The best order of 7 unequal ions in a quartic well

7 classical particles move on the x axis: 3 of kind A (charge q = 2, trap energy 0.5x⁴), 3 of kind B (charge q = 3, trap energy 0.75x⁴) and 1 of kind C (charge q = 4, trap energy x⁴). A pair at distance r adds qq′/r. Find the order in the ground state, and enclose its energy E₀.

Bounds, including the cost of other orders, are rounded outwards (lower ones down, upper ones up), and the closest rival's energy down and its slack up. Percentages come from the printed bounds.

In a fixed order each pair energy is convex in x′ − x, so it lies above its tangent at trial positions, a constant force qq′/r². The particles then decouple. With G the net force on one from the others, minimizing qx⁴/4 − Gx gives E ≥ E_trial − Σ [qx⁴/4 − Gx + ¾(G⁴/q)^(1/3)] for that whole order. Take ABBABCA at −2.148, −1.495, −0.768, −0.097, 0.582, 1.404, 2.137. For each later particle, a row gives the distance, the pair energy and the force on that particle.
A₁ | 0.653, 9.18836, 14.071 | 1.38, 4.34783, 3.151 | 2.051, 1.95027, 0.951 | 2.73, 2.1978, 0.805 | 3.552, 2.25225, 0.634 | 4.285, 0.93349, 0.218
B₂ | 0.727, 12.37964, 17.028 | 1.398, 4.29185, 3.07 | 2.077, 4.33317, 2.086 | 2.899, 4.13936, 1.428 | 3.632, 1.65198, 0.455
B₃ | 0.671, 8.94188, 13.326 | 1.35, 6.66667, 4.938 | 2.172, 5.52486, 2.544 | 2.905, 2.0654, 0.711
A₄ | 0.679, 8.83652, 13.014 | 1.501, 5.32978, 3.551 | 2.234, 1.79051, 0.801
B₅ | 0.822, 14.59854, 17.76 | 1.555, 3.85852, 2.481
C₆ | 0.733, 10.91405, 14.89
particle | G | qx³ | slack
A₁ | −19.83 | −19.821 | 1.4×10⁻⁶
B₂ | −9.996 | −10.024 | 2.0×10⁻⁵
B₃ | −1.34 | −1.359 | 3.4×10⁻⁵
A₄ | −0.019 | −0.002 | 0.0012
B₅ | 0.602 | 0.591 | 1.8×10⁻⁵
C₆ | 11.027 | 11.07 | 4.0×10⁻⁵
A₇ | 19.556 | 19.518 | 2.6×10⁻⁵
The rows' pair energies sum to 20.87 + 26.796 + 23.19881 + 15.95681 + 18.45706 + 10.91405, and the trap adds 29.05095. The minimum for ABBABCA is therefore in [145.2423, 145.2437].

trial for ABBABCA | lower | upper | gap/E₀
equal spacing 0.7 from −2.2, matched to the equilibrium | 128 | 147 | 13%
equilibrium rounded to 0.1 | 139.6 | 145.5 | 4.1%
equilibrium rounded to 0.01 | 145.178 | 145.248 | 0.048%
equilibrium rounded to 0.001 | 145.2423 | 145.2437 | 0.00096%

The closest rival, ABBBACA, taken at −2.148, −1.495, −0.765, 0.003, 0.68, 1.404, 2.136, has the unbalanced forces −0.0356, 0.0444, −0.0272, 0.0428, −0.0447, −0.0122, 0.0309, so it can't go below its energy less its slack, 145.2905 − 0.0082 = 145.2823. Certifying all 70 orders (up to reflection) at their equilibria, in interval arithmetic, took 0.2 s. The table has the lowest 14 and the highest two.
rank | order | spacings | E, at least
1 | ABBABCA | 0.65, 0.73, 0.67, 0.68, 0.82, 0.73 | 145.24367
2 | ABBBACA | 0.65, 0.73, 0.77, 0.68, 0.72, 0.73 | 145.2904
3 | ABABBCA | 0.65, 0.63, 0.66, 0.78, 0.83, 0.73 | 145.393
4 | ACAABBB | 0.73, 0.72, 0.58, 0.67, 0.74, 0.73 | 145.408
5 | ABBAACB | 0.65, 0.72, 0.66, 0.58, 0.73, 0.81 | 145.440
6 | ACBAABB | 0.73, 0.82, 0.67, 0.57, 0.64, 0.73 | 145.450
7 | ACABABB | 0.73, 0.72, 0.67, 0.67, 0.64, 0.73 | 145.453
8 | ABBACBA | 0.65, 0.73, 0.68, 0.76, 0.81, 0.66 | 145.459
9 | AABBBCA | 0.56, 0.63, 0.76, 0.78, 0.83, 0.74 | 145.524
10 | ABABACB | 0.65, 0.63, 0.66, 0.68, 0.73, 0.81 | 145.549
11 | ACBABAB | 0.73, 0.82, 0.68, 0.67, 0.63, 0.63 | 145.552
12 | ACABBAB | 0.73, 0.72, 0.67, 0.76, 0.64, 0.64 | 145.594
13 | ABAABCB | 0.65, 0.63, 0.57, 0.67, 0.83, 0.81 | 145.624
14 | AACBBBA | 0.57, 0.71, 0.86, 0.78, 0.73, 0.66 | 145.639
69 | BAABCAB | 0.63, 0.55, 0.66, 0.86, 0.71, 0.64 | 146.25
70 | BAACBAB | 0.63, 0.55, 0.74, 0.85, 0.64, 0.64 | 146.37
The first equilibrium's energy is at most 145.24368. So 145.24367 ≤ E₀ ≤ 145.24368, and the ground state is ABBABCA. Any inequivalent order costs at least 0.046 more, about 0.032% of E₀.